The saturation field of a spin-(1, ½) Heisenberg strip with two sites and one pentagon per cell

Each cell n ∈ ℤ has spins aₙ and bₙ of lengths 1 and ½ (ħ = 1), and

H = H₀ − h Sᶻ_total, with H₀ = Σₙ [aₙ·bₙ + 0.5 aₙ·aₙ₊₁ + bₙ·bₙ₊₂].

Bracket h_sat, the least h at which the polarized state is a ground state.

Upper bounds are rounded up.

The polarized state has ⟨H₀⟩ = 1/2 + 0.5 × 1 + 1/4 = 1.25 per cell. A magnon (one spin lowered by a step) of momentum k costs an eigenvalue of h + T, where the Hermitian matrix T has

T_aa = −1.5 + cos k, T_bb = −2 + cos 2k, T_ab = 0.5√2.

With u = cos k, det(h + T) = h² + 2u²h + uh − 4.5h + 2u³ − 3u² − 3u + 4. This is h(h − 1.5) at k = 0 and h² − 3.5h + 2 at k = π. Over all k, the largest root in h occurs at k ≈ 0.513π. Below it a magnon lowers the energy, so h_sat ≥ h₁ ≈ 3.28357.

For each spin let ν = s − Sᶻ and β = S⁺/√(2s). Then, summing the quadratic form over sites, H = const + β†(h + T)β + V, with

V = Σₙ [ν(aₙ)ν(bₙ) + 0.5 ν(aₙ)ν(aₙ₊₁) + ν(bₙ)ν(bₙ₊₂) + (h − 1.5) ν(aₙ)(ν(aₙ) − 1)/2].

Every part is nonnegative at h₁, so h_sat = h₁ exactly.

For comparison, H is the sum of the translates of

K = (1/2) (a₂·b₂ + a₃·b₃ + a₂·a₃) + b₁·b₃ − h[(1/2) (aᶻ₂ + aᶻ₃) + (1/3) (bᶻ₁ + bᶻ₂ + bᶻ₃)],

whose polarized state lies below all its states with 1, 2, 3 and 4 magnons beyond h ≈ 4.174, 3.328, 2.630 and 1.991 respectively (no larger number needs more than the highest of these), so h_sat ≤ 4.174. Adding to K the best terms that cancel between translates gives 3.28358.

With coupling g on aₙ·bₙ + bₙ·bₙ₊₂, the cluster b₁…b₄ confirms each h₁ as h_sat to 0.00001:

g | h₁ | reached at
−1 | (1 + √33)/4 ≈ 1.6861 | k = π
0.25 | (19 + √233)/16 ≈ 2.1415 | k = π
0.5 | (11 + √57)/8 ≈ 2.3187 | k = π
1.5 | 4.8626 | k ≈ 0.506π
2 | 6.4501 | k ≈ 0.504π
3 | 9.6313 | k ≈ 0.502π